Necessary and sufficient conditions for the tail 1/r³ with interior 5/2 − 3r²/2 to bind

In the continuum in three dimensions, H = −∇² − g v(r) (ħ = 1, mass ½), with v(r) = 5/2 − 3r²/2 for r < 1 and v(r) = 1/r³ beyond. For angular momenta ℓ = 0, 1, 3, 4, 6, 7 and 10, bound the coupling at which the first bound state appears.

Bounds and their coefficients are rounded outwards (lower bounds down, sufficient couplings up). The table of lower bounds and the errors come from the printed numbers.

With t = ln r and λ = ℓ + ½, a sector binds exactly when some w(t), which stands for √r times the radial function, has ∫(w′² + λ²w²) dt < g∫q w² dt, where q = r²v. Hölder's inequality and the sharp Sobolev inequality on the line then require g^p I(p) ≥ C(2λ)^(2p−1), with I(p) = ∫q^p dt and C = p^p Γ(p)²/((p − 1)^(p−1) Γ(2p)) (Glaser–Martin–Grosse–Thirring). p = 1 is Bargmann's condition.

I(1) = ∫₀¹ [5r/2 − 3r³/2] dr + ∫₁^∞ dr/r² = 5/4 − 3/8 + 1 = 15/8 = 1.875, so g ≥ 16λ/15
I(5/4) ≈ 1.56477, so g ≥ 1.8021λ^(6/5)
I(3/2) ≈ 1.35643, so g ≥ 2.0840λ^(4/3)
I(2) = ∫₀¹ [25r³/4 − 15r⁵/2 + 9r⁷/4] dr + ∫₁^∞ dr/r³ = 25/16 − 5/4 + 9/32 + 1/2 = 35/32 = 1.09375, so g ≥ 2.2082λ^(3/2)
I(3) = ∫₀¹ [125r⁵/8 − 225r⁷/8 + 135r⁹/8 − 27r¹¹/8] dr + ∫₁^∞ dr/r⁴ = 125/48 − 225/64 + 27/16 − 9/32 + 1/3 = 53/64 = 0.828125, so g ≥ 2.0562λ^(5/3)
I(4) = ∫₀¹ [625r⁷/16 − 375r⁹/4 + 675r¹¹/8 − 135r¹³/4 + 81r¹⁵/16] dr + ∫₁^∞ dr/r⁵ = 625/128 − 75/8 + 225/32 − 135/56 + 81/256 + 1/4 = 1245/1792 ≈ 0.694754, so g ≥ 1.8794λ^(7/4)
I(6) = ∫₀¹ [15625r¹¹/64 − 28125r¹³/32 + 84375r¹⁵/64 − 16875r¹⁷/16 + 30375r¹⁹/64 − 3645r²¹/32 + 729r²³/64] dr + ∫₁^∞ dr/r⁷ = 15625/768 − 28125/448 + 84375/1024 − 1875/32 + 6075/256 − 3645/704 + 243/512 + 1/6 = 44465/78848 ≈ 0.563933, so g ≥ 1.6414λ^(11/6)
p → ∞ is Hardy's bound. q peaks at r ≈ 0.913, where dq/dr = 5r − 6r³ vanishes, and q ≤ 25/24 gives g ≥ 24λ²/25.

The resulting lower bounds on g are:
ℓ | p = 1 | 5/4 | 3/2 | 2 | 3 | 4 | 6 | ∞
0 | 0.533 | 0.784 | 0.8270 | 0.780 | 0.647 | 0.558 | 0.460 | 0.240
1 | 1.60 | 2.93 | 3.57 | 4.056 | 4.04 | 3.82 | 3.45 | 2.16
3 | 3.73 | 8.10 | 11.0 | 14.4 | 16.58 | 16.832 | 16.31 | 11.7
4 | 4.80 | 10.9 | 15.4 | 21.0 | 25.2 | 26.13 | 25.86 | 19.4
6 | 6.93 | 17.0 | 25.2 | 36.5 | 46.5 | 49.7 | 50.76 | 40.5
7 | 8.00 | 20.2 | 30.5 | 45.3 | 59.0 | 63.8 | 65.99 | 54.0
10 | 11.2 | 30.2 | 47.9 | 75.1 | 103 | 115.1 | 122.2 | 105

As v never rises, the s wave also needs √g ∫√v dr ≥ π/2 (Calogero–Cohn), and ∫√v dr ≈ 3.40435 gives g ≥ 0.212.

Any trial w gives a sufficient coupling, the left side's integral over the right's. Calogero's has a kink at r = R, and the Sobolev optimizers are smooth.
ℓ = 0: √min(r/R, R/r) with R = 0.97 gives 1/1.0339, or 0.968. √sech(ln r) gives (3π/8)/1.40996, or 0.8356.
ℓ = 1: min(r/R, R/r)^(3/2) with R = 0.92 gives 3/0.54020, or 5.56. sech(3 ln(r/0.96)/2) gives 4/0.957731, or 4.177.
ℓ = 3: min(r/R, R/r)^(7/2) with R = 0.91 gives 7/0.27229, or 25.8. sech³(7 ln(r/0.93)/6) gives (64/5)/0.755522, or 16.942.
ℓ = 4: min(r/R, R/r)^(9/2) with R = 0.9 gives 9/0.21745, or 41.4. sech³(3 ln(r/0.92)/2) gives (576/35)/0.625203, or 26.323.
ℓ = 6: min(r/R, R/r)^(13/2) with R = 0.9 gives 13/0.15460, or 84.1. sech⁵(13 ln(r/0.91)/10) gives (6656/231)/0.565385, or 50.964.
ℓ = 7: min(r/R, R/r)^(15/2) with R = 0.9 gives 15/0.13497, or 111.2. sech⁵(3 ln(r/0.91)/2) gives (2560/77)/0.502360, or 66.182.
ℓ = 10: min(r/R, R/r)^(21/2) with R = 0.91 gives 21/0.097610, or 216. sech⁸(21 ln(r/0.91)/16) gives (688128/12155)/0.457653, or 123.71.

A validated node count gives the true thresholds, and relative errors are measured from the middle of its interval. The table has them for the better upper bound and for the best finite p above. Its last columns share out the latter's loss, unless that is negligible, between the two inequalities, in the true state (uncertified).
ℓ | between | upper bound's error | p | its error | Hölder's share | Sobolev's
0 | 0.83391 and 0.83392 | 0.20% | 3/2 | 0.83% | 84% | 16%
1 | 4.1472 and 4.1473 | 0.72% | 2 | 2.2% | 76% | 24%
3 | 16.9140 and 16.9141 | 0.17% | 4 | 0.49% | 77% | 23%
4 | 26.2832 and 26.2833 | 0.15% | 4 | 0.58% | 79% | 21%
6 | 50.9093 and 50.9094 | 0.11% | 6 | 0.29% | 75% | 25%
7 | 66.1487 and 66.1488 | 0.050% | 6 | 0.24% | 82% | 18%
10 | 123.511 and 123.512 | 0.16% | 6 | 1.1% | 68% | 32%